Contact forces on a line: energy bounds for ABCD with masses 2 : 4 : 4 : 1

Particles on a continuous line, at zero total momentum, have H = Σpᵢ²/2mᵢ − Σgᵢⱼ δ(xᵢ − xⱼ), with ħ = 1, masses m_A = 2, m_B = 4, m_C = 4 and m_D = 1, and couplings g_AB = 3, g_AC = 1, g_AD = 1, g_BC = 3, g_BD = −1 and g_CD = 1. Bound the bottom E of the spectrum of ABCD, and test its stability.

Bounds given as decimals are rounded outwards (lower ones down, upper ones up), and decimal values of ε down. Percentages come from the printed numbers.

Pairs. If the kinetic energy is shared out as Σaᵢⱼpᵢⱼ², with pᵢⱼ conjugate to xᵢ − xⱼ, each attractive pair contributes at least −g²/4a. With μ the reduced mass, the naive a = 1/(6μ) drops the pairs' overall motion, and Hall and Post's a = (mᵢ + mⱼ)/(2μΣm) does not. Their optimized version also mixes spectators' momenta into each pᵢⱼ (particles are numbered alphabetically). Percentages are gaps to the best upper bound, relative to its size.
The attractive pairs AB, AC, AD, BC and CD get a = (1/8, 1/8, 1/4, 1/12, 5/24) and E ≥ −18 − 2 − 1 − 27 − 6/5 = −246/5 (158%), or a = (9/44, 9/44, 9/44, 2/11, 25/88) and E ≥ −11 − 11/9 − 11/9 − 99/8 − 22/25 ≥ −26.70 (40%). With p₁₂ = (p₁ − p₂)/2 − (13/46)p₃ − (4/23)p₄, p₁₃ = (p₁ − p₃)/2 − (19/106)p₂ − (8/53)p₄, p₁₄ = (p₁ − p₄)/2 + (187/436)p₂ + (367/872)p₃, p₂₃ = (p₂ − p₃)/2 + (7/54)p₁ and p₃₄ = (p₃ − p₄)/2 + (383/840)p₁ + (131/280)p₂, the shares can be a = (0.29537, 0.10246, 0.28197, 0.22515, 0.31259), rounded down, and E ≥ −21.74 (14%).

Orderings. Cut space into the orderings of the particles, and split each contact's g into shares y and y′ for the two orderings that meet there. In one ordering, give the particles numbers u that step up by y from left to right. Completing the squares |∂ᵢΨ + 2mᵢuᵢΨ|², with Σmu shifted to 0, absorbs those shares and leaves the energy ε = −2[Σmu² − (Σmu)²/Σm], so E ≥ min ε. One choice is y = g/2. Another is Barta's, 2mᵢuᵢ = −∂ᵢ ln ψ for ψ = exp(−Σκᵢⱼ|xᵢ − xⱼ|) with κ = μg, and then ε is ψ's local energy. Mirror images are counted together.
Here κ = 4 (AB), 4/3 (AC), 2/3 (AD), 6 (BC), −4/5 (BD) and 4/5 (CD).
ordering | ε for y = g/2 | 2mu from ψ | its ε
ABCD | −335/11 | −6, −6/5, 98/15, 2/3 | −14.74
ABDC | −80/11 | −6, −6/5, −14/15, 122/15 | −17.89
ACBD | −159/11 | −6, −82/15, 54/5, 2/3 | −27.54
ACDB | −16/11 | −6, −82/15, 34/15, 46/5 | −25.89
ADBC | −119/11 | −6, 2/3, −14/5, 122/15 | −18.48
ADCB | −223/11 | −6, 2/3, −58/15, 46/5 | −21.68
BACD | −224/11 | −46/5, 2, 98/15, 2/3 | −17.14
BADC | −287/11 | −46/5, 2, −14/15, 122/15 | −20.29
BCAD | −199/11 | −46/5, 58/15, 14/3, 2/3 | −18.12
BDAC | −23/11 | −46/5, −34/15, 10/3, 122/15 | −24.20
CABD | −192/11 | −122/15, −10/3, 54/5, 2/3 | −25.85
CBAD | −383/11 | −122/15, 14/5, 14/3, 2/3 | −14.92
Halving is limited by CBAD, where u = (0, 3/2, 3, 7/2) and E ≥ −2[157/4 − (31/2)²/11] = −383/11 (82%). Barta's choice is limited by ACBD, and gives E ≥ −27.54 (44%).

Best shares. Maximizing min ε, with y + y′ ≥ g at each contact, is a convex problem, whose solution is rounded here. The last column compares its multipliers with the orderings' probabilities in the best one-term trial state, each rounded so that they add up to 1.
ordering | y | ε | probability
ABCD | 1.242, 1.325, −0.479 | −19.21 | 0.176 / 0.192
ABDC | 1.375, −0.244, 1.479 | −19.20 | 0.021 / 0.021
ACBD | 0.716, 1.675, −0.777 | −19.20 | 0.164 / 0.140
ACDB | 0.722, 1.741, −0.223 | −19.21 | 0.015 / 0.013
ADBC | 1.88, −0.756, 1.424 | −19.21 | 0.031 / 0.027
ADCB | 1.64, −0.741, 1.576 | −19.20 | 0.029 / 0.023
BACD | 1.758, 0.3, −0.328 | −19.21 | 0.113 / 0.118
BADC | 1.625, −0.837, 1.328 | −19.21 | 0.014 / 0.013
BCAD | 1.663, 0.7, −0.64 | −19.20 | 0.150 / 0.158
BDAC | −0.2, 1.837, 0.278 | −19.19 | 0.010 / 0.009
CABD | 0.284, 1.786, −0.8 | −19.22 | 0.114 / 0.101
CBAD | 1.337, 1.214, −0.88 | −19.21 | 0.163 / 0.185
So E ≥ −19.22, and with six decimals in y, E ≥ −19.21 (0.68%, 0.1 s).

Upper bounds. The state exp(−Σ c × gap between neighbours) is continuous if each rate c depends only on the two groups that the gap separates, and an ordering then has weight Π1/c, as does its mirror image.
Barta's ψ has c = 6 (A|BCD), 46/5 (B|ACD), 122/15 (C|ABD), 2/3 (D|ABC), 36/5 (AB|CD), 172/15 (AC|BD) and 16/3 (AD|BC), and the weighted mean of its unrounded ε gives E ≤ −18.77. Rates (5.9, 9.6, 8.2, 0.88, 8, 11, 6) give −18.97, and a sum of six such terms gives −19.08 (4.7 s).

Result. The same method bounds the fragments, whose energies are the break-up thresholds. For the whole cluster, −19.21 ≤ E ≤ −19.08. The thresholds obey E(ABC) ≥ −18.69, E(BC) + E(AD) ≥ −9.34, E(BCD) ≥ −9.02 and E(CD) + E(AB) ≥ −6.40, and the rest are no lower than the last, so ABCD is stable by at least 0.39.